Fermions at fillings 3/8, 4/9 and 3/5 of the lowest Landau level, with V₁ = 1, V₃ = 0.3, V₅ = 0.1 and V₇ = 0.2

Spin-polarized fermions on the infinite plane are confined to the lowest Landau level, with ν particles per flux quantum. A pair with relative angular momentum m costs Vₘ, with V₁ = 1, V₃ = 0.3, V₅ = 0.1 and V₇ = 0.2, and all others zero. We bound e, the least energy per particle, in this projected model.

Bounds are rounded outwards: lower ones down, and upper ones (the trial states' energies) up. Gaps and percentages come from the printed numbers.

The guiding centres Rⱼ have a structure factor s = ⟨|Σⱼ exp(ik·Rⱼ)|²⟩/N ≥ 0, averaged over angles and without the mean density's peak. Write x = k² and [f] = ∫s f exp(−x/2) dx. A particle has on average aₘ = 2ν − 2(−1)ᵐ + [Lₘ] ≥ 0 partners of relative angular momentum m, with Laguerre's Lₘ(x). The statistics make aₘ = 0 for even m. Pairs of holes can't be negative in number either, so aₘ ≥ 8 − 4/ν for odd m. With U = L₁ + 0.3L₃ + 0.1L₅ + 0.2L₇ = 8/5 − (19/5)x + (61/20)x² − (83/60)x³ + (5/16)x⁴ − (43/1200)x⁵ + (7/3600)x⁶ − (1/25200)x⁷, e = ½ΣVₘaₘ = 1.6ν + 1.6 + [U]/2. Since s ≥ 0, any W ≤ U has [W] ≤ [U]. A certificate is a W whose moment the constraints bound from below. Interval arithmetic proves each inequality for all x > 0.

Those are the pair constraints. For three-fermion operators O, ⟨O†O + OO†⟩ ≥ 0 gives matrix conditions on the same unknowns. T2 is for a pair with odd m and a hole with angular momentum j about it, up to some m + j. Its diagonal is aₘ/4 + [ψ] ≥ 1, where ψ = 2(i!/(i + l)!) xˡ Lᵢ⁽ˡ⁾(x)² exp(−x/2), i = min(m, j) and l = |m − j|. T1 is for three particles, up to some total angular momentum, and starts with 3a₁ + a₃ ≥ 16 − 16/(3ν).

ν = 3/8. Use T2 for m = 3 and j = 6, with ψ = (1/60)x³(20 − 15x + 3x² − (1/6)x³)² exp(−x/2). The optimum with pair constraints alone violates it, with a₃/4 + [ψ] = 0.904.
W = −1.092L₀ + 0.281L₁ − 0.476L₂ + 0.0055L₃ − 0.192L₄ − 0.062L₆ + 0.167L₇ − 0.011L₈ + 0.022ψ = −1.3795 + 0.7135x + 0.6575x²/2 − 3.2265x³/6 + 3.953x⁴/24 − 2.519x⁵/120 + 0.799x⁶/720 − 0.079x⁷/5040 − 0.011x⁸/40320 + 0.022ψ ≤ U

x | 0.5 | 1 | 2.4 | 4.5 | 8.1 | 15
U | 0.308 | −0.255 | −1.207 | −3.108 | −10.06 | −60.22
W | −0.992 | −0.717 | −1.208 | −3.112 | −10.07 | −64.87

So [W] = −4.551 + 2.759ν + 0.281a₁ + 0.167a₇ + 0.022(a₃/4 + [ψ] − 1), and e ≥ 2.2 − 1.7581875 = 0.4418125.

ν = 4/9. Use T2 for m = 5 and j = 4, with ψ = (2/5)x(5 − 10x + 5x² − (5/6)x³ + (1/24)x⁴)² exp(−x/2). The optimum with pair constraints alone violates it, with a₅/4 + [ψ] = 0.977.
W = −1.403L₀ + 0.15L₁ − 0.555L₂ + 0.05L₃ − 0.194L₄ + 0.01225L₅ − 0.025L₆ + 0.2L₇ + 0.049ψ = −1.76475 + 0.27475x + 2.3785x²/2 − 5.8965x³/6 + 6.49225x⁴/24 − 4.06225x⁵/120 + 1.375x⁶/720 − 0.2x⁷/5040 + 0.049ψ ≤ U

x | 0.5 | 1 | 2.6 | 4.7 | 5.8 | 10 | 15
U | 0.308 | −0.255 | −1.384 | −3.250 | −4.036 | −25.45 | −60.22
W | −1.427 | −1.038 | −1.386 | −3.253 | −4.039 | −29.87 | −73.42

So [W] = −4033/1200 + 0.2a₇ + 0.049(a₅/4 + [ψ] − 1) + 0.05(3a₁ + a₃ − 4), and e ≥ 104/45 − 4033/2400 = 4541/7200.

ν = 3/5.
W = −1.43L₀ + 0.12L₁ − 0.57L₂ − 0.19L₄ − 0.04L₆ + 0.2L₇ = −1.91 + 0.62x + 1.89x²/2 − 5.44x³/6 + 6.21x⁴/24 − 3.96x⁵/120 + 1.36x⁶/720 − 0.2x⁷/5040 ≤ U

x | 0.5 | 1 | 2.5 | 4 | 5.8 | 10 | 16.9
U | 0.308 | −0.255 | −1.294 | −2.712 | −4.036 | −25.45 | −98.98
W | −1.462 | −1.024 | −1.299 | −2.802 | −4.063 | −28.31 | −101

So [W] = −893/375 + 0.12(a₁ − 4/3) + 0.2(a₇ − 4/3), and e ≥ 2.56 − 893/750 = 1027/750.

Upper bounds come from Hartree–Fock states. Uniform occupation gives 2νΣVₘ, and each density wave adds its direct energy less its exchange. Laughlin's 1/p state has aₘ = 0 for m < p, so its energy is at most the largest that the constraints then allow. Four crystals that converged poorly are left out.

State | ν = 3/8 | ν = 4/9 | ν = 3/5
uniform occupation | 1.200 | 1.423 | 1.920
stripes | 0.821 (period 3.6) | 1.067 (period 3.6) | 1.672 (period 3.6)
triangular Wigner crystal | 0.741 | 0.995 | 1.619 (of holes)
triangular crystal of 2-particle bubbles | 0.912 | 1.138 | 1.727 (of holes)
triangular crystal of 3-particle bubbles | 1.041 | 1.216 | –
domains of Laughlin's 1/3 and 2/3 | 1.085 | 1.415 | 1.878

Optimized lower bounds follow, first from the pair constraints up to a given m, and last with one group of them left out.

Constraints | ν = 3/8 | ν = 4/9 | ν = 3/5 | Time
m ≤ 7 | 0.376 | 0.626 | 1.374 | 0.04 s
m ≤ 11 | 0.440 | 0.657 | 1.412 | 0.05 s
m ≤ 15 | 0.444 | 0.658 | 1.413 | 0.08 s
m ≤ 19 | 0.444 | 0.658 | 1.413 | 0.1 s
pairs and T1 to 15 | 0.449 | 0.714 | 1.421 | 0.2 s
pairs and T2 to 4 | 0.444 | 0.658 | 1.413 | 0.1 s
pairs and T2 to 10 | 0.476 | 0.762 | 1.445 | 0.6 s
pairs and T1 to 15 and T2 to 16 | 0.511 | 0.802 | 1.473 | 1.8 s
m ≤ 19 without aₘ ≥ 0 | 0.240 | 0.568 | 1.413 | –
m ≤ 19 without hole pairs | – | – | 1.305 | –

With gaps relative to the best trial energy:
At ν = 3/8, 0.511 ≤ e ≤ 0.741 (31%); T1 and T2 close 23% of the gap that pairs leave.
At ν = 4/9, 0.802 ≤ e ≤ 0.995 (19%); T1 and T2 close 43% of the gap that pairs leave.
At ν = 3/5, 1.473 ≤ e ≤ 1.619 (9.0%); T1 and T2 close 29% of the gap that pairs leave.

The first amplitudes at the relaxations' optima are uncertified, and 0 means under 0.0005.

m | 1 | 3 | 5 | 7
ν = 3/8: aₘ with pair constraints | 0 | 1.72 | 3.72 | 0
with T1 and T2 | 0 | 2.89 | 1.56 | 0.004
in the best trial state | 0.46 | 1.80 | 2.13 | 1.34
ν = 4/9: aₘ with pair constraints | 0 | 3.87 | 1.56 | 0
with T1 and T2 | 0.37 | 3.17 | 1.77 | 0.54
in the best trial state | 0.83 | 2.31 | 2.05 | 1.29
ν = 3/5: aₘ with pair constraints | 1.33 | 2.92 | 3.51 | 1.33
with T1 and T2 | 1.39 | 3.40 | 2.39 | 1.51
in the best trial state | 1.72 | 2.67 | 2.74 | 2.19